Bounds on Li₂H₂⁶⁺ (R × 3R/2 rectangle, R = 1.25 bohr) carried over from other molecules

Two electrons move in the continuum around fixed nuclei: Li(1), Li(2), H(1) and H(2) go round a rectangle, whose side Li(1)–Li(2) is R and whose side Li(2)–H(1) is 3R/2, where R = 1.25. In atomic units Ĥ = h₁ + h₂ + 1/r₁₂, with h = −∇²/2 − 3/r_Li(1) − 3/r_Li(2) − 1/r_H(1) − 1/r_H(2). Energies omit the nuclear repulsion, 1/1.25 + 9/1.25 + 2·3/1.875 + 2·3/2.253 ≈ 13.863. The point group is C2v, with Li(1) at (0, −0.63, −0.47), Li(2) at (0, 0.63, −0.47), H(1) at (0, 0.63, 1.41) and H(2) at (0, −0.63, 1.41). How well do certified results for other charges and sizes bound the energy E of its lowest singlet and triplet, with no new integral?

Bounds are rounded outwards (lower ones down, upper ones up), with L/κ and its weighted sum rounded down and the cost of missing charge up. Percentages come from the printed numbers.

Let another molecule have the certified lower bound L, and fit on some of these centres when enlarged κ times. Scaling gives κT − ΣZ/r + 1/r₁₂ ≥ L/κ with its charges Z, where T is the kinetic energy. Averaging over equivalent placings shares those charges out. From a library of solved molecules of comparable charge and size, a linear program picks some, with weights w that use no more repulsion than Ĥ has (Σw ≤ 1), and leave a share t = 1 − Σwκ ≥ 0 of T. If charges totalling z are missing once w is rounded down, they and tT are bounded like a hydrogenic atom, which costs z²/t for singlets and 5z²/(8t) for triplets. Then E is at least Σ wL/κ less that cost. Each row names a molecule, its charges and the centres that it is put on, and κ is the first two centres' distance here over that in the molecule (rounded up if irrational).

singlets of diatomics | L | κ | Z at Li(1) | Z at H(1) | L/κ | w
Li₂⁴⁺ (3, 3) on Li(1), Li(2) | −11.539 | 1.25/2 = 0.625 | 3 | 0 | −18.463 | 0.006
Li₂⁴⁺ (3, 3) on Li(1), H(1) | −10.670 | 2.25347/3 ≈ 0.75116 | 1.5 | 1.5 | −14.205 | 0.528
B₂⁸⁺ (5, 5) on Li(1), Li(2) | −34.558 | 1.25/1 = 1.25 | 5 | 0 | −27.647 | 0.396
C₂¹⁰⁺ (6, 6) on Li(1), H(1) | −43.354 | 2.25347/1.5 ≈ 1.50232 | 3 | 3 | −28.859 | 0.069
weighted sum |  | 0.99902256 | 2.997 | 0.999 | −20.5506 | 0.999

With z = 2·0.003 + 2·0.001 and t = 0.00097744, E ≥ −20.5506 − 0.0655 = −20.6161.

singlets of up to three centres | L | κ | Z at Li(1) | Z at H(1) | L/κ | w
Be₂⁶⁺ (4, 4) on Li(1), Li(2) | −20.757 | 1.25/1.5 = 5/6 | 4 | 0 | −24.909 | 0.179
B₂⁸⁺ (5, 5) on Li(1), Li(2) | −32.327 | 1.25/1.25 = 1 | 5 | 0 | −32.327 | 0.174
B₂⁸⁺ (5, 5) on Li(1), H(1) | −29.508 | 2.25347/2 ≈ 1.12674 | 2.5 | 2.5 | −26.189 | 0.235
He₃⁴⁺ (2, 2, 2) on Li(1), Li(2), H(1) | −9.003 | 1.25/1.25 = 1 | 2 | 1 | −9.003 | 0.41
weighted sum |  | 29938517/30000000 | 2.9935 | 0.9975 | −19.9293 | 0.998

With z = 2·0.0065 + 2·0.0025 and t = 61483/30000000, E ≥ −19.9293 − 0.1581 = −20.0874.

singlets of up to four centres | L | κ | Z at Li(1) | Z at H(1) | L/κ | w
Be₂⁶⁺ (4, 4) on Li(1), Li(2) | −20.757 | 1.25/1.5 = 5/6 | 4 | 0 | −24.909 | 0.125
B₂⁸⁺ (5, 5) on Li(1), Li(2) | −34.558 | 1.25/1 = 1.25 | 5 | 0 | −27.647 | 0.25
He₂H₂⁴⁺ (2, 2, 1, 1) on Li(1), Li(2), H(1), H(2) | −8.025 | 1.25/1.5 = 5/6 | 2 | 1 | −9.630 | 0.25
He₄⁶⁺ (2, 2, 2, 2) on Li(1), Li(2), H(1), H(2) | −11.698 | 1.25/1.25 = 1 | 2 | 2 | −11.698 | 0.375
weighted sum |  | 1 | 3 | 1 | −16.8197 | 1

No charge is missing, so E ≥ −16.8197. From above, the library's best singlet trial function for this shape, that of He₂H₂⁴⁺ (2, 2, 1, 1) on Li(1), Li(2), H(1), H(2), with κ = 5/6, has T ≤ 3.434, 1/r₁₂ ≤ 0.844 and Σ1/r ≥ 2.640 at Li(1)/Li(2) and 0.869 at H(1)/H(2), so E ≤ 3.434/(5/6)² + (0.844 − 6·2.640 − 2·0.869)/(5/6) ≤ −15.135.

triplets of diatomics | L | κ | Z at Li(1) | Z at H(1) | L/κ | w
Li₂⁴⁺ (3, 3) on Li(1), H(1) | −10.670 | 2.25347/3 ≈ 0.75116 | 1.5 | 1.5 | −14.205 | 0.531
B₂⁸⁺ (5, 5) on Li(1), Li(2) | −34.001 | 1.25/1 = 1.25 | 5 | 0 | −27.201 | 0.4
B₂⁸⁺ (5, 5) on Li(1), H(1) | −29.508 | 2.25347/2 ≈ 1.12674 | 2.5 | 2.5 | −26.189 | 0.006
C₂¹⁰⁺ (6, 6) on Li(1), H(1) | −43.352 | 2.25347/1.5 ≈ 1.50232 | 3 | 3 | −28.857 | 0.062
weighted sum |  | 0.99877024 | 2.9975 | 0.9975 | −20.3696 | 0.999

With z = 2·0.0025 + 2·0.0025 and t = 0.00122976, E ≥ −20.3696 − 0.0509 = −20.4205.

triplets of up to three centres | L | κ | Z at Li(1) | Z at H(1) | L/κ | w
Be₂⁶⁺ (4, 4) on Li(1), Li(2) | −20.686 | 1.25/1.5 = 5/6 | 4 | 0 | −24.824 | 0.179
B₂⁸⁺ (5, 5) on Li(1), Li(2) | −32.235 | 1.25/1.25 = 1 | 5 | 0 | −32.235 | 0.174
B₂⁸⁺ (5, 5) on Li(1), H(1) | −29.508 | 2.25347/2 ≈ 1.12674 | 2.5 | 2.5 | −26.189 | 0.235
He₃⁴⁺ (2, 2, 2) on Li(1), Li(2), H(1) | −8.435 | 1.25/1.25 = 1 | 2 | 1 | −8.435 | 0.41
weighted sum |  | 29938517/30000000 | 2.9935 | 0.9975 | −19.6652 | 0.998

With z = 2·0.0065 + 2·0.0025 and t = 61483/30000000, E ≥ −19.6652 − 0.0989 = −19.7641.

triplets of up to four centres | L | κ | Z at Li(1) | Z at H(1) | L/κ | w
B₂⁸⁺ (5, 5) on Li(1), Li(2) | −32.235 | 1.25/1.25 = 1 | 5 | 0 | −32.235 | 1/9
B₂⁸⁺ (5, 5) on Li(1), Li(2) | −34.001 | 1.25/1 = 1.25 | 5 | 0 | −27.201 | 2/9
He₂H₂⁴⁺ (2, 2, 1, 1) on Li(1), Li(2), H(1), H(2) | −7.470 | 1.25/1.5 = 5/6 | 2 | 1 | −8.964 | 1/3
He₄⁶⁺ (2, 2, 2, 2) on Li(1), Li(2), H(1), H(2) | −11.418 | 1.25/1.25 = 1 | 2 | 2 | −11.418 | 1/3
weighted sum |  | 1 | 3 | 1 | −16.4204 | 1

No charge is missing, so E ≥ −16.4204. From above, the library's best triplet trial function for this shape, that of He₂H₂⁴⁺ (2, 2, 1, 1) on Li(1), Li(2), H(1), H(2), with κ = 5/6, has T ≤ 4.543, 1/r₁₂ ≤ 0.616 and Σ1/r ≥ 2.735 at Li(1)/Li(2) and 0.843 at H(1)/H(2), so E ≤ 4.543/(5/6)² + (0.616 − 6·2.735 − 2·0.843)/(5/6) ≤ −14.434.

Solving this system directly shows the losses. In brackets is each bound's distance from the direct upper bound, relative to the ionization energy (the ion's ground energy, from a separate trial function, less this level's upper bound: −8.374 + 15.499 = 7.125 for ¹A₁, −8.374 + 14.827 = 6.453 for ³B₂):

spin | direct enclosure | direct, without electron repulsion | carried lower bounds | carried upper bound
singlet | [−15.4998357, −15.4998205] | −16.748 (18%) | −20.6161 (72%), −20.0874 (64%), −16.8197 (19%) | −15.135 (5.1%)
triplet | [−14.8273265, −14.8272947] | −15.640 (13%) | −20.4205 (87%), −19.7641 (77%), −16.4204 (25%) | −14.434 (6.1%)